Classical spins with Kitaev and off-diagonal terms on the sodalite net, with J₁, K₁, Γ₁ and J₂

The infinite sodalite net has sites (2,1,0), (1,2,0), (2,0,1), (0,2,1), (1,0,2), (0,1,2), repeated with periods (2,2,2), (2,−2,2) and (−2,2,2), with metric R² = x² + y² + z². Each site has a classical unit vector S in three dimensions, and each pair of class 1 has the energy J₁ S·S′ + K₁ S_γS′_γ − Γ₁ n_αn_β(S_αS′_β + S_βS′_α) and each pair of class 2 has the energy J₂ S·S′. For the separation (x, y, z) from S to S′, n is the shortest integer vector along it, γ is the axis on which n vanishes, and α, β are the axes on which n is not zero.

class | R² | example | pairs per site
1 | 2 | (2,1,0) to (1,2,0) | 2
2 | 4 | (2,−1,0) to (2,1,0) | 1

Bound the ground-state energy per site, E₀, for (J₁, K₁, Γ₁, J₂) = (1, −2, 6, 3), (−3, 2, 2, 3), (2, 1, −1, 1) and (1, −1, −2, 2).

Decimal bounds are rounded outwards (lower ones down, upper ones up). Gaps come from the printed bounds.

The Luttinger–Tisza method relaxes |S| = 1 on every site to ⟨|S|²⟩ = 1 on average. The energy is then a quadratic form in Fourier modes, so E₀ ≥ min λ(k), where λ is the lowest eigenvalue of Λ = ½ Σ M e^(ik·r), summed over the separations r from one sublattice to another, with M the matrix of a bond S·MS′. Here k·r = ux + vy + wz, and the sublattices are those of (0,1,2), (0,2,1), (1,0,2), (1,2,0), (2,0,1) and (2,1,0). The nonzero upper entries are
Λ(1x,2x) = Λ(5x,6x) = (1/2)J₁ e^(i(v−w)) + (1/2)K₁ e^(i(v−w))
Λ(1x,3x) = Λ(1y,3y) = Λ(4x,6x) = Λ(4y,6y) = (1/2)J₁ e^(i(u−v))
Λ(1x,3y) = Λ(1y,3x) = Λ(4x,6y) = Λ(4y,6x) = (1/2)Γ₁ e^(i(u−v))
Λ(1x,4x) = Λ(1y,4y) = Λ(3x,6x) = Λ(3y,6y) = (1/2)J₁ e^(i(−u−v))
Λ(1x,4y) = Λ(1y,4x) = Λ(3x,6y) = Λ(3y,6x) = −(1/2)Γ₁ e^(i(−u−v))
Λ(1x,5x) = Λ(2x,6x) = (1/2)J₁ e^(i(v+w)) + (1/2)K₁ e^(i(v+w))
Λ(1x,6x) = Λ(1y,6y) = Λ(1z,6z) = J₂ cos 2v
Λ(1y,2y) = Λ(1z,2z) = Λ(5y,6y) = Λ(5z,6z) = (1/2)J₁ e^(i(v−w))
Λ(1y,2z) = Λ(1z,2y) = Λ(5y,6z) = Λ(5z,6y) = (1/2)Γ₁ e^(i(v−w))
Λ(1y,5y) = Λ(1z,5z) = Λ(2y,6y) = Λ(2z,6z) = (1/2)J₁ e^(i(v+w))
Λ(1y,5z) = Λ(1z,5y) = Λ(2y,6z) = Λ(2z,6y) = −(1/2)Γ₁ e^(i(v+w))
Λ(1z,3z) = Λ(4z,6z) = (1/2)J₁ e^(i(u−v)) + (1/2)K₁ e^(i(u−v))
Λ(1z,4z) = Λ(3z,6z) = (1/2)J₁ e^(i(−u−v)) + (1/2)K₁ e^(i(−u−v))
Λ(2x,3x) = Λ(2z,3z) = Λ(4x,5x) = Λ(4z,5z) = (1/2)J₁ e^(i(−u−w))
Λ(2x,3z) = Λ(2z,3x) = Λ(4x,5z) = Λ(4z,5x) = −(1/2)Γ₁ e^(i(−u−w))
Λ(2x,4x) = Λ(2z,4z) = Λ(3x,5x) = Λ(3z,5z) = (1/2)J₁ e^(i(u−w))
Λ(2x,4z) = Λ(2z,4x) = Λ(3x,5z) = Λ(3z,5x) = (1/2)Γ₁ e^(i(u−w))
Λ(2x,5x) = Λ(2y,5y) = Λ(2z,5z) = J₂ cos 2w
Λ(2y,3y) = Λ(4y,5y) = (1/2)J₁ e^(i(−u−w)) + (1/2)K₁ e^(i(−u−w))
Λ(2y,4y) = Λ(3y,5y) = (1/2)J₁ e^(i(u−w)) + (1/2)K₁ e^(i(u−w))
Λ(3x,4x) = Λ(3y,4y) = Λ(3z,4z) = J₂ cos 2u

Symmetric points of the zone, with some exact eigenvalues, are:
k₁ = (0°, 0°, 0°): −2Γ₁ − J₂, −Γ₁ − J₂ (×3), J₂ − J₁ − K₁ (×3), Γ₁ − J₂ (×5), and six more
k₂ = (90°, 0°, 0°): −Γ₁ − J₂ (×5), Γ₁ − J₂ (×3), 2Γ₁ − J₂, J₁ + K₁ + J₂ (×3), and six more
k₃ = (45°, 45°, 0°): −J₁, 0, J₁, and 15 more
k₄ = (45°, 45°, 45°): −J₁ − K₁ − Γ₁, J₁ + K₁ + Γ₁, and 16 more

For (1, −2, 6, 3), the largest singular value of M is 7 in class 1 and 3 in class 2, so term by term E₀ ≥ −2·7 − 3 = −17.
In floating point, λ = −15, −9, −10.1576, −6.5574 at the symmetric points. The least found is −15, at k₁. A grid of N steps along each reciprocal period misses at most B(2π/N)²/8, where B sums bounds on Λ's second derivatives in those phases. With B = 99/16, the grids N = 8, 64, 8192 (refined only where needed, in interval arithmetic) each have the least λ = −15, and so prove E₀ ≥ −15.48, −15.0075, −15.0001, in 3 s.
Noncoplanar spins with periods (2,2,2), (2,−2,2), (−2,2,2), pointing along [0,−1,0] at (2,1,0); [1,0,0] at (1,2,0); [0,0,1] at (2,0,1); [0,0,−1] at (0,2,1); [−1,0,0] at (1,0,2); [0,1,0] at (0,1,2), have energies per site, coupling by coupling, of (0, 0, −12, −3) and E = −15. So −15.0001 ≤ E₀ ≤ −15. Relative to the size of the upper bound, the gaps were 13% (terms) and 0.00067% (Luttinger–Tisza, all from the grid and rounding).

For (−3, 2, 2, 3), the largest singular value of M is 5 in class 1 and 3 in class 2, so term by term E₀ ≥ −2·5 − 3 = −13.
Here λ = −7, −5, −5.2568, −4.1623 at the symmetric points. The least found is −7, at k₁. With B = 81/16, the grids N = 8, 64, 8192 each have the least λ = −7, and so prove E₀ ≥ −7.40, −7.0061, −7.0001, in 3 s.
Noncoplanar spins with periods (2,2,2), (2,−2,2), (−2,2,2), pointing along [0,−1,0] at (2,1,0); [1,0,0] at (1,2,0); [0,0,1] at (2,0,1); [0,0,−1] at (0,2,1); [−1,0,0] at (1,0,2); [0,1,0] at (0,1,2), have energies (0, 0, −4, −3) and E = −7. So −7.0001 ≤ E₀ ≤ −7. The gaps were 86% (terms) and 0.0014% (Luttinger–Tisza, all from the grid and rounding).

For (2, 1, −1, 1), the largest singular value of M is 3 in class 1 and 1 in class 2, so term by term E₀ ≥ −2·3 − 1 = −7.
Here λ = −2, −3.7016, −3.7417, −3.6056 at the symmetric points. The least found is −3.7417, at k₃. With B = 39/16, the grids N = 8, 64, 8192 each have the least λ = −3.74166, and so prove E₀ ≥ −3.93, −3.7446, −3.7417, in 70 s. The eigenvector at (45°, 45°, 0°) would need |S|² = (0.95, 1.10, 0.95, 0.95, 1.10, 0.95) on the sublattices.
Noncoplanar spins, optimized in the 24-site cell with periods (0,4,0), (4,0,4), (4,0,−4) (directions not listed), have energies (−2.74640, −0.78676, −0.60009, 0.39991) and E ≤ −3.7333. So −3.7417 ≤ E₀ ≤ −3.7333. The gaps were 88% (terms) and 0.23% (Luttinger–Tisza).

For (1, −1, −2, 2), the largest singular value of M is 3 in class 1 and 2 in class 2, so term by term E₀ ≥ −2·3 − 2 = −8.
Here λ = −4, −6, −4.0839, −2.4142 at the symmetric points. The least found is −6, at k₂. With B = 51/16, the grids N = 8, 64, 8192 each have the least λ = −6, and so prove E₀ ≥ −6.25, −6.0039, −6.0001, in 2 s.
Noncoplanar spins with periods (4,0,0), (0,4,0), (0,0,4), pointing along [0,−1,0] at (2,1,0), (0,1,2); [−1,0,0] at (1,2,0), (1,0,2); [0,0,−1] at (2,0,1), (0,2,1); [1,0,0] at (3,2,0), (3,0,2); [0,1,0] at (2,3,0), (0,3,2); [0,0,1] at (2,0,3), (0,2,3), have energies (0, 0, −4, −2) and E = −6. So −6.0001 ≤ E₀ ≤ −6. The gaps were 33% (terms) and 0.0017% (Luttinger–Tisza, all from the grid and rounding).